Making a bootstrap see the offset charge of a loop of three Josephson junctions

Superconducting islands 1 and 2 and the ground, 0, are joined by the junctions 1–0, 1–2 (area 0.75) and 2–0. A junction of the default area, 1, has capacitance C and Josephson energy 1, in units of e²/2C. H = 4(n − g)ᵀc⁻¹(n − g) + V, where c is the capacitance matrix in units of C, nⱼ = −i ∂/∂φⱼ counts Cooper pairs, with no cut-off, the offset charges are g = (0.5, 0.25), and
  V = −cos φ₁ − cos φ₂ − 0.75 cos(φ₁ − φ₂).
Bound the ground energy E₀.

Bounds, including those on the charging energy, ε and the shift, are rounded outwards (lower ones down, upper ones up). Gaps and percentages come from the printed numbers.

Here c = [1.75, −0.75; −0.75, 1.75], so the charging energy at g = 0 is 2.8n₁² + 2.4n₁n₂ + 2.8n₂². With the offsets it is 2.8n₁² + 2.4n₁n₂ + 2.8n₂² − 3.4n₁ − 2.6n₂ + 1.175. With uⱼ = exp(iφⱼ), n − g has the same commutators as n, so squares alone can't prove more than the ground energy at g = 0. But charges are integers, which makes each of these products P nonnegative:
  n₁(n₁ − 1), n₂(n₂ − 1), (n₁ + n₂)(n₁ + n₂ − 1), (n₁ − n₂)(n₁ − n₂ − 1)

Subtracting
  1.3n₁(n₁ − 1) + 0.2n₂(n₂ − 1)
leaves the charging energy 1.5n₁² + 2.4n₁n₂ + 2.6n₂² − 2.1n₁ − 2.4n₂ + 1.175, which is at least 0.3609 for all real n. Its offset can only raise the energy, so E₀ ≥ 0.3609 + min ε, where ε is the local energy of any exp F under 1.5n₁² + 2.4n₁n₂ + 2.6n₂² + V. Take
  F = 0.45 cos φ₁ + 0.24 cos φ₂ + 0.35 cos(φ₁ − φ₂)
  ∂₁F = −0.45 sin φ₁ − 0.35 sin(φ₁ − φ₂)
  ∂₂F = −0.24 sin φ₂ + 0.35 sin(φ₁ − φ₂)
  ε = −0.33088 − 0.4426 cos φ₁ − 0.42325 cos φ₂ + 0.151875 cos 2φ₁ + 0.1296 cos(φ₁ + φ₂) − 0.2846 cos(φ₁ − φ₂) + 0.07488 cos 2φ₂ + 0.04725 cos(2φ₁ − φ₂) + 0.1176 cos(φ₁ − 2φ₂) + 0.104125 cos(2φ₁ − 2φ₂)
A sum of squares proves ε ≥ −1.08, so E₀ ≥ −0.7191. On the charge states (0, 0), (0, 1), (1, −1), (1, 0), (1, 1),
  H = [1.175, −0.5, −0.375, −0.5, 0; −0.5, 1.375, 0, −0.375, −0.5; −0.375, 0, 3.575, −0.5, 0; −0.5, −0.375, −0.5, 0.575, −0.5; 0, −0.5, 0, −0.5, 3.175],
and the vector (0.63, 0.53, 0.2, 1, 0.23) gives E₀ ≤ −0.15.

Level L imposes ⟨O†O⟩ ≥ 0 on products of up to L of V's exponentials, or up to L − 1 and one charge, and ⟨O†PO⟩ ≥ 0 on products of up to L − 1. The duals are checked exactly. The gap is the distance to the best upper bound, relative to the shift E₀(g) − E₀(0) ≈ 0.249.

L | free moments | lower bound without P | with P | gap | seconds
1 | 20 | −0.84 | −0.717 | 1.8 | 0.03
2 | 98 | −0.5506 | −0.3123 | 0.13 | 0.3
3 | 248 | −0.5301 | −0.2825 | 0.0064 | 7

A trial state with all |nⱼ| ≤ 15 gives E₀ ≤ −0.2809. At g = 0, the last bound without P and a similar trial state put E₀(0) in [−0.5301, −0.5294], so the shift lies in [0.2469, 0.2492]. At level 2 the heaviest term with P is about 1.3 O†PO, with P = n₁(n₁ − 1) and O ≈ 1 − 0.1u₁ − 0.1u₁⁻¹ − 0.1u₁u₂⁻¹ − 0.1u₁⁻¹u₂, rounded to tenths and without any smaller terms.

kept at level 2 (selected cases) | lower bound | part of the full gain
no P | −0.5506 | 0%
only ⟨P⟩ ≥ 0 | −0.4646 | 36.1%
only single islands' P | −0.3295 | 92.8%
only P = n₁(n₁ − 1) | −0.3646 | 78.1%
only P = n₂(n₂ − 1) | −0.4757 | 31.4%
only P = (n₁ + n₂)(n₁ + n₂ − 1) | −0.4934 | 24.0%
everything | −0.3123 | 100%

The last optimum without P has ⟨n⟩ = g, and its least ⟨P⟩ is ⟨n₁(n₁ − 1)⟩ = −0.13, which no integer charge allows.

As the first offset varies, with the products P shifted to follow it:

g₁ | E₀, from level 2 and a trial state
0 | [−0.465, −0.433]
0.2 | [−0.375, −0.340]
0.4 | [−0.292, −0.263]
0.6 | [−0.364, −0.330]
0.8 | [−0.462, −0.428]